Weighted cluster bounds for the spinless t–V model on a two-dimensional net with four-rings, hexagons and four sites per cell at n = 1/2

Spinless fermions move on an infinite two-dimensional lattice with sites A, B, C and D in each cell. Each cell's bonds, with the far end's cell offset in brackets, are of three types:
  α: A–B, B–C(0,1)
  β: A–D, C–D
  γ: D–D(1,0), D–D(1,1)
Coordination numbers are 2 for A, B and C, and 6 for D.

  H = Σ_bonds [−t T_ij + V q_i q_j],

with T_ij = c†_i c_j + h.c. and q_i = n_i − ½. Here t = 1 and V = −1. There are n = 1/2 fermions per site, or 2 per cell, and e is the ground-state energy per site. How well do clusters of 2 to 14 sites bound e from below?

Bounds are rounded outwards (lower ones down, upper ones up). Unless stated otherwise, gaps and percentages come from the printed numbers.

Single bonds. First write H as a sum of two-site operators h.
  α, 2 per cell (1 = A, 2 = B): h = −T_12 − q_1 q_2. With N = 0 to 2 fermions the lowest levels are −0.25, −0.75 and −0.25.
  β, 2 per cell (1 = A, 2 = D): the same h as α.
  γ, 2 per cell (1 = D, 2 = D): the same h as α.
The minima add, so e ≥ [2 × (−0.75) + 2 × (−0.75) + 2 × (−0.75)]/4 = −1.1250.

Upper bounds come from trial states. Uncorrelated sites, filled at random, have energy 0. A Hartree–Fock state with about equal densities on equivalent sites gives e ≤ −0.6347. Separate strips holding 11/12 of the bonds, in matrix-product states of bond dimension 120, give e ≤ −0.6282. A gap is the distance from a lower bound to −0.6347, relative to the energy 0.6347 gained over the uncorrelated sites.

Anderson's clusters. Averaging a ground state over the lattice's symmetries keeps its energy and gives equivalent terms equal means. The equivalent sites are A ~ C. So if a cluster operator h has the same total coefficient, for each type of term, as one cell of H, then 4e = ⟨h⟩, which is at least the lowest level λ of h over all sectors of particle number. Particle–hole symmetry makes a chemical potential unnecessary. A cluster's means refer to the lowest state of h, or to a mixture if there are several. Several clusters (I, II, …) may share h, and then their λ add. In equal sharing, each of them counts once for every symmetric copy that it has per cell. The table gives the lower bound on e when each total is shared equally, and when the shares are optimized. Sites are named by position, so B10 is site B of cell (1,0).
row | sites | shape | bonds | largest sector | equal weights | optimized | gap | seconds
(a) | A00 B00 D00; A00 D00 D11 | path; path | 1α 1β; 1β 1γ | 3 | −0.9149 | −0.9099 | 43% | <0.1
(b) | A00 B00 D00 D11 | path | 1α 1β 1γ | 6 | −0.9099 | −0.9099 | 43% | <0.1
(c) | A00 B00 D00 C01 D11 | path | 2α 1β 1γ | 10 | −0.8661 | −0.8621 | 36% | <0.1
(d) | A00 B00 D00 C01 D01 D11 | 6-ring | 2α 2β 2γ | 20 | −0.8524 | −0.8524 | 34% | <0.1
(e) | D00 A10 B10 D10 C11 D11 D21 | 4-ring, two 6-rings | 2α 2β 4γ | 35 | −0.7814 | −0.7814 | 23% | <0.1
(f) | D00 A10 B10 C10 D10 C11 D11 D21 | 4-ring, two 6-rings, one dangling site | 2α 3β 4γ | 70 | −0.7489 | −0.7355 | 16% | 0.2
(g) | A00 B00 A01 B01 C01 D01 C02 D11 | tree | 4α 2β 1γ | 70 | −0.8079 | −0.8061 | 27% | <0.1
(h) | D00 A10 B10 D10 C11 D11 D20 D21 D31 | two 4-rings, two 6-rings | 2α 2β 7γ | 126 | −0.7764 | −0.7514 | 18% | 0.4
(i) | A00 B00 D00 C01 D01 A10 B10 C11 D11 | 6-ring, three dangling sites | 4α 3β 2γ | 126 | −0.8056 | −0.7871 | 24% | 0.3
(j) | D00 A10 B10 D10 C11 D11 D20 C21 D21 D31 | two 4-rings, two 6-rings, one dangling site | 2α 3β 7γ | 252 | −0.7849 | −0.7500 | 18% | 1
(k) | A00 B00 D00 C01 D01 A10 B10 D10 C11 D11 | two 6-rings | 4α 4β 3γ | 252 | −0.7980 | −0.7808 | 23% | 0.4
(l) | D00 D10 D11 A20 B20 D20 C21 D21 D22 D31 D32 D42 | four 4-rings, two 6-rings | 2α 2β 12γ | 924 | −0.7756 | −0.7308 | 15% | 2
(m) | D00 D01 A10 B10 D10 A11 B11 C11 D11 C12 D21 D22 | 4-ring, two 6-rings, five dangling sites | 4α 3β 6γ | 924 | −0.7165 | −0.6838 | 7.7% | 2
(n) | D00 D01 D10 D11 D12 D20 A21 B21 D21 C22 D22 D31 D32 D42 | five 4-rings, two 6-rings | 2α 2β 15γ | 3432 | −0.7724 | −0.7302 | 15% | 22
(o) | A00 B00 D00 C01 D01 A10 B10 D10 A11 B11 C11 D11 D21 D22 | 4-ring, three 6-rings, three dangling sites | 5α 5β 6γ | 3432 | −0.7344 | −0.6820 | 7.5% | 14
With equal weights (g), (h), (i), (j), (k), (l), (n) and (o) each lose to some smaller cluster. Optimized, (m) with 12 sites beats every equal-weight row. At equal size, optimized (m) beats (l) and (o) beats (n) despite having fewer bonds.

Number the sites as listed, from 1. Row (a) has bonds α 12, β 13 in I and β 12, γ 23 in II. Its optimized weights round to
  h on I = −2 T_12 − T_13 − 2 q_1 q_2 − q_1 q_3.
  h on II = −T_12 − 2 T_23 − q_1 q_2 − 2 q_2 q_3.
With 0, 1, 2, … fermions the lowest levels are about −0.75, −1.820, −1.820, −0.75 on I; −0.75, −1.820, −1.820, −0.75 on II. The proved minima give e ≥ [−1.8198 − 1.8198]/4 = −0.9099.

Row (c) has bonds α 12 24, β 13, γ 35. Its optimized weights round to
  h = −1.26 T_12 − 0.74 T_24 − 2 T_13 − 2 T_35 − 1.27 q_1 q_2 − 0.73 q_2 q_4 − 2 q_1 q_3 − 2 q_3 q_5.
The levels are about −1.50, −2.91, −3.448, −3.448, −2.91, −1.50. The proved minimum gives e ≥ −3.4485/4 ≥ −0.8622. A separate certificate, not shown, has less rounded coefficients, and its own minimum over all particle numbers gives −0.8621.

Row (f) has bonds α 23 36, β 25 45 67, γ 15 17 58 78. In its certificate, h is the sum over rows of the coefficient times the average of the operators.
operators | equal share | mean at equal shares (uncertified) | optimized coefficient, rounded
T_ij on α bonds, total −2:
  T_23 | 1/2 | 0.69 | −1.19
  T_36 | 1/2 | 0.65 | −0.81
T_ij on β bonds, total −2:
  T_25 | 1/3 | 0.50 | −1.19
  T_45 | 1/3 | 0.57 | −0.71
  T_67 | 1/3 | 0.58 | −0.1
T_ij on γ bonds, total −2:
  T_15, T_58 | 1/2 | 0.39 | −1.74
  T_17, T_78 | 1/2 | 0.50 | −0.26
q_i q_j on α bonds, total −2:
  q_2 q_3 | 1/2 | −0.10 | −1.25
  q_3 q_6 | 1/2 | −0.09 | −0.75
q_i q_j on β bonds, total −2:
  q_2 q_5 | 1/3 | −0.04 | −1.32
  q_4 q_5 | 1/3 | −0.05 | −0.43
  q_6 q_7 | 1/3 | −0.06 | −0.25
q_i q_j on γ bonds, total −2:
  q_1 q_5, q_5 q_8 | 1/2 | −0.003 | −1.64
  q_1 q_7, q_7 q_8 | 1/2 | −0.04 | −0.36
The levels are about −1.50, −2.44, −2.915, −2.942, −2.915, −2.942, −2.915, −2.44, −1.50. The proved minimum gives e ≥ −2.9418/4 ≥ −0.7355. Equal weights let ⟨T_17⟩ exceed ⟨T_15⟩ by 0.11, and the optimum brings both to about 0.47.

Reweighting (f) gains 0.0134, or 12% of its gap at equal weights. By the unrounded bounds of separate runs, reweighting only T_ij gives 74% of that gain and only q_i q_j gives 19%.

The gap 0.1008 of (f) splits among the terms of H by the difference of their uncertified means:
term | coefficient per site | mean in the bound | in the best trial state | part of the gap
T_ij on α bonds | −0.5 | 0.669 | 0.670 | −0.001
T_ij on β bonds | −0.5 | 0.485 | 0.499 | −0.007
T_ij on γ bonds | −0.5 | 0.472 | 0.297 | 0.088
q_i q_j on α bonds | −0.5 | −0.093 | −0.112 | 0.010
q_i q_j on β bonds | −0.5 | −0.032 | −0.062 | 0.015
q_i q_j on γ bonds | −0.5 | −0.030 | −0.022 | −0.004

Result: −0.6820 ≤ e ≤ −0.6347, a gap of 7.5%. The lower bound comes from row (o), by a separate certificate that is not shown.